Adding strictly correlated electrons to 6 sites of a simple cubic lattice

A finite lattice model has any number of electrons, at most one per site. The sites are A (0,0,0), B (1,0,0), C (2,0,0), D (0,1,0), E (0,0,1), F (0,1,1). The Coulomb pair energy 120/r is rounded to w = 120, 85, 69, 60, 54, 49 at squared distances r² = 1, 2, 3, 4, 5, 6. For 0 ≤ x ≤ 0.9 the mean occupations are ρ = A 0.1 + x, B 0.4, C 0.8, D 0.3, E 0.8, F x. A plan is a mixture of configurations (lists of occupied sites) with these means, and V(x) is the least mean repulsion of any plan.

The pair energies are
    B   C   D   E   F
A 120  60 120 120  85
B     120  85  85  69
C          54  54  49
D              85 120
E                 120

Lower bounds. For a potential u on the sites, let c be the least of repulsion minus summed u over the 64 configurations. Averaging over a plan gives V(x) ≥ c + Σ u_i ρ_i(x), a line of slope u_A + u_F. Each u below is optimal at the stated x, and a configuration that attains c is in brackets.
1. At x = 0, u = (145, 205, 174, 139, 139, 118) has c = 60 − 319 = −259 (AC) and Σuρ = 388.6 + 263x, so V ≥ 129.6 + 263x.
2. At x = 0.9, u = (420, 394, 283, 379, 379, 374) has c = 882 − 1850 = −968 (ABCDF) and Σuρ = 842.9 + 794x, so V ≥ −125.1 + 794x.
3. Lines 1 and 2 cross at x ≈ 0.48, where u = (281, 290, 228, 240, 294, 254) has c = 488 − 1057 = −569 (ACEF) and Σuρ = 633.7 + 535x, so V ≥ 64.7 + 535x.
4. Lines 1 and 3 cross at x ≈ 0.24, where u = (211, 236, 174, 170, 229, 189) has c = 234 − 614 = −380 (ACE) and Σuρ = 488.9 + 400x, so V ≥ 108.9 + 400x.
5. Lines 2 and 3 cross at x ≈ 0.73, where u = (350, 340, 229, 315, 325, 310) has c = 503 − 1229 = −726 (ABCF) and Σuρ = 708.7 + 660x, so V ≥ −17.3 + 660x.
6. Lines 1 and 4 cross at x ≈ 0.15, where u = (180, 205, 174, 139, 174, 134) has c = 234 − 528 = −294 (ACE) and Σuρ = 420.1 + 314x, so V ≥ 126.1 + 314x.
7. Lines 3 and 4 cross at x ≈ 0.33, where u = (260, 285, 223, 219, 278, 238) has c = 234 − 761 = −527 (ACE) and Σuρ = 606.5 + 498x, so V ≥ 79.5 + 498x.
8. Lines 3 and 5 cross at x ≈ 0.66, where u = (318, 308, 228, 259, 294, 254) has c = 274 − 880 = −606 (ABF) and Σuρ = 650.3 + 572x, so V ≥ 44.3 + 572x.
9. Lines 2 and 5 cross at x ≈ 0.80, where u = (408, 388, 277, 373, 373, 368) has c = 503 − 1441 = −938 (ABCF) and Σuρ = 827.9 + 776x, so V ≥ −110.1 + 776x.
10. Lines 1 and 6 cross at x ≈ 0.07, where u = (161, 205, 174, 139, 155, 134) has c = 194 − 469 = −275 (ACF) and Σuρ = 403 + 295x, so V ≥ 128 + 295x.
11. Lines 3 and 8 cross at x ≈ 0.55, where u = (299, 308, 228, 240, 294, 254) has c = 274 − 861 = −587 (ABF) and Σuρ = 642.7 + 553x, so V ≥ 55.7 + 553x.

Upper bounds. At both ends, and wherever the highest line changes, a plan attains it:
x = 0: 0.3 CDE + 0.2 BE + 0.2 CE + 0.1 AC + 0.1 BC + 0.1 BCE costs 0.3·193 + 0.2·85 + 0.2·54 + 0.1·60 + 0.1·120 + 0.1·259 = 129.6.
Lines 1 and 10, x = 1.6/32 = 0.05: 0.3 CDE + 0.2 BE + 0.15 AC + 0.15 BCE + 0.15 CE + 0.05 BCF costs 0.3·193 + 0.2·85 + 0.15·60 + 0.15·259 + 0.15·54 + 0.05·238 = 142.75.
Lines 10 and 6, x = 1.9/19 = 0.1: 0.3 CDE + 0.2 BCE + 0.2 BE + 0.1 AC + 0.1 ACF + 0.1 CE costs 0.3·193 + 0.2·259 + 0.2·85 + 0.1·60 + 0.1·194 + 0.1·54 = 157.5.
Lines 6 and 4, x = 17.2/86 = 0.2: 0.3 CDE + 0.2 ACF + 0.2 BCE + 0.2 BE + 0.1 ACE costs 0.3·193 + 0.2·194 + 0.2·259 + 0.2·85 + 0.1·234 = 188.9.
Lines 4 and 7, x = 29.4/98 = 0.3: 0.2 ACE + 0.2 ACF + 0.2 BCE + 0.2 CDE + 0.1 BDE + 0.1 BEF costs 0.2·234 + 0.2·194 + 0.2·259 + 0.2·193 + 0.1·255 + 0.1·274 = 228.9.
Lines 7 and 3, x = 14.8/37 = 0.4: 0.3 ACE + 0.2 ACF + 0.2 BCEF + 0.2 BDE + 0.1 CDE costs 0.3·234 + 0.2·194 + 0.2·497 + 0.2·255 + 0.1·193 = 278.7.
Lines 3 and 11, x = 9/18 = 0.5: 0.2 ACE + 0.2 ACEF + 0.2 ACF + 0.2 BDE + 0.1 BCDE + 0.1 BCEF costs 0.2·234 + 0.2·488 + 0.2·194 + 0.2·255 + 0.1·483 + 0.1·497 = 332.2.
Lines 11 and 8, x = 11.4/19 = 0.6: 0.4 ACEF + 0.2 BCDE + 0.1 ABF + 0.1 ACE + 0.1 ACF + 0.1 BDE costs 0.4·488 + 0.2·483 + 0.1·274 + 0.1·234 + 0.1·194 + 0.1·255 = 387.5.
Lines 8 and 5, x = 61.6/88 = 0.7: 0.5 ACEF + 0.2 ABF + 0.2 BCDE + 0.1 ACDE costs 0.5·488 + 0.2·274 + 0.2·483 + 0.1·493 = 444.7.
Lines 5 and 9, x = 92.8/116 = 0.8: 0.4 ACEF + 0.2 ABCF + 0.2 ACDE + 0.1 ABEF + 0.1 BDEF costs 0.4·488 + 0.2·503 + 0.2·493 + 0.1·599 + 0.1·564 = 510.7.
Lines 9 and 2, x = 15/18 = 5/6: 13/30 ACEF + 1/6 ACDE + 2/15 ABCF + 2/15 ABEF + 1/15 ABDF + 1/15 BCDEF costs (13/30)·488 + (1/6)·493 + (2/15)·503 + (2/15)·599 + (1/15)·599 + (1/15)·841 = 16097/30.
x = 0.9: 0.5 ACEF + 0.2 ABCEF + 0.2 ABDF + 0.1 ACDE costs 0.5·488 + 0.2·882 + 0.2·599 + 0.1·493 = 589.5.
Mixing neighbouring plans attains it in between, so V is exact throughout. Its greatest sag below its end-to-end chord is 55.3, and relative to that the largest gap was 119% with 2 lines, 22% with 3, 17% with 4, 7.6% with 5, 7.0% with 6 or 7 and 1.7% with 8 to 10.

At a kink two potentials are optimal, so their difference stops a combination of counts n from fluctuating:
x | slope | in every optimal plan
0.05 | 263 → 295 | n(AEF) = 1
0.1 | 295 → 314 | n(AE) = 1
0.2 | 314 → 400 | 55n(EF) + 31n(ABD) = 86
0.3 | 400 → 498 | n(ABCDEF) = 3
0.4 | 498 → 535 | 21n(AD) + 16n(EF) + 5n(BC) = 42, and also n(ABCD) = 2
0.5 | 535 → 553 | n(AB) = 1
0.6 | 553 → 572 | n(AD) = 1
0.7 | 572 → 660 | 56n(DF) + 32n(AB) + 31n(E) + n(C) = 120, and also n(DF) = 1
0.8 | 660 → 776 | 29n(ADF) + 24n(BCE) = 106
5/6 | 776 → 794 | 2n(A) + n(BCDEF) = 5
For any bias b between 660 and 776, V(x) − bx is least at x = 0.8. Of the slope's overall rise of 531, the kinks where the total number is sharp carry 98 at x = 0.3 (three electrons) and 116 at x = 0.8 (four electrons).